Rydberg blockade on a line of 10, at detuning Δ = −1

10 atoms are numbered along a line, and first and second neighbours are blockaded. No such pair may be doubly excited. In units of half the Rabi frequency, H = −Σ σˣᵢ − Δk on the allowed configurations, where k counts excited atoms and Δ = −1. Bound the lowest energy E₀.

Bounds, including those on Hψ/ψ, ⟨k⟩ and the cliques' levels, are rounded outwards (lower ones down, upper ones up). Widths come from the printed bounds.

Keeping the blockade only inside the cliques {1,2,3}, {4}, {5,6,7}, {8,9,10} enlarges the space, which can only lower the energy. Each clique is then a superatom whose drive grows as √size, with lowest level −(−1 + √(1 + 4×3))/2 > −1.303 and −(−1 + √(1 + 4×1))/2 > −0.619, so E₀ ≥ −3×1.303 − 0.619 = −4.528.

Off-diagonal elements are ≤ 0, so E₀ ≥ min Hψ/ψ for any ψ > 0 (Barta). The N(k) configurations with k excitations leave at most F(k) atoms free to be excited. Take ψ = 0.46ᵏ. Then Hψ/ψ (last column) is lowest for an excited set that leaves the most free:
k | N | such a set | its free atoms | F | −k/0.46 + k − 0.46F ≥
0 | 1 | {} | {1…10} | 10 | −4.6
1 | 10 | {1} | {4…10} | 7 | −4.4
2 | 28 | {1,4} | {7,8,9,10} | 4 | −4.19
3 | 20 | {1,4,7} | {10} | 1 | −3.99
4 | 1 | {1,4,7,10} | {} | 0 | −4.7
So this ψ gives E₀ ≥ −4.70. From above, ψ = 0.4ᵏ weights the rows by N×0.16ᵏ ≈ 1, 1.60, 0.717, 0.0819, 0.000655. The unrounded weights give ⟨k⟩ ≥ 0.965, so E₀ ≤ −(−1 + 2/0.4)⟨k⟩ ≤ −3.86.

Now let ψ be any function of k. Barta gives E₀ ≥ −4.35 if every ratio r(k) = ψ(k+1)/ψ(k) has F(k)r(k) ≤ 4.35 + k − k/r(k−1). Rounding each down:
  r(0) = 4.35/10 → 0.435
  r(1) = (4.35 + 1 − 1/0.435)/7 → 0.435
  r(2) = (4.35 + 2 − 2/0.435)/4 → 0.438
  r(3) = (4.35 + 3 − 3/0.438)/1 → 0.5
and finally 4.35 + 4 − 4/0.5 ≈ 0.35 ≥ 0. This is a tridiagonal eigenproblem with squared off-diagonals (k+1)F(k) = 10, 14, 12, 4. Rayleigh's upper bound replaces F(k) by its mean (k+1)N(k+1)/N(k), giving 10, 2²×28/10 ≈ 11.2, 3²×20/28 ≈ 6.43, 4²×1/20 ≈ 0.800.

Or each excited atom brings its own factor:
atoms | neighbours | factor | true occupation ≈
1, 10 | 1: {2,3} | 0.48 | 0.15
2, 9 | 2: {1,3,4} | 0.41 | 0.10
3, 8 | 3: {1,2,4,5} | 0.41 | 0.07
4, 7 | 4: {2,3,5,6} | 0.48 | 0.09
5, 6 | 5: {3,4,6,7} | 0.41 | 0.09
Of the 60 configurations, none is worse than the first of these three:
  none excited, all free: −4×0.48 − 6×0.41 ≥ −4.380
  {1,4,7,10} excited, none free: 4 − 4/0.48 ≥ −4.334
  {2,5,8} excited, none free: 3 − 3/0.41 ≥ −4.318
So E₀ ≥ −4.380, against −4.70 with one factor.

Barta's and Rayleigh's bounds, each optimized separately, with parameters counted after symmetry and widths relative to the 3.8932 that driving provably gains:
  ψ(k), from the two tridiagonal eigenvalues (4 parameters): [−4.3458, −3.8655], 12%
  a factor per excited atom (5 parameters): [−4.3597, −3.8872], 12%
  × a function of k (8 parameters): [−4.0527, −3.8891], 4.2%
  × a factor per free atom (12 parameters): [−3.9072, −3.8931], 0.36%
  × pair factors at distance 2 in the blockade graph (15 parameters): [−3.9011, −3.8931], 0.21%
  eigenvector (all 60 configurations): [−3.8933, −3.8932]

Elsewhere ψ(k) gives [−2.16, −2.04] at Δ = −4, [−5.80, −5.02] at Δ = 0, [−10.37, −8.95] at Δ = 2 and [−80.21, −80.04] at Δ = 20. For large Δ the ends approach −4Δ − 4/Δ and −4Δ − 0.800/Δ.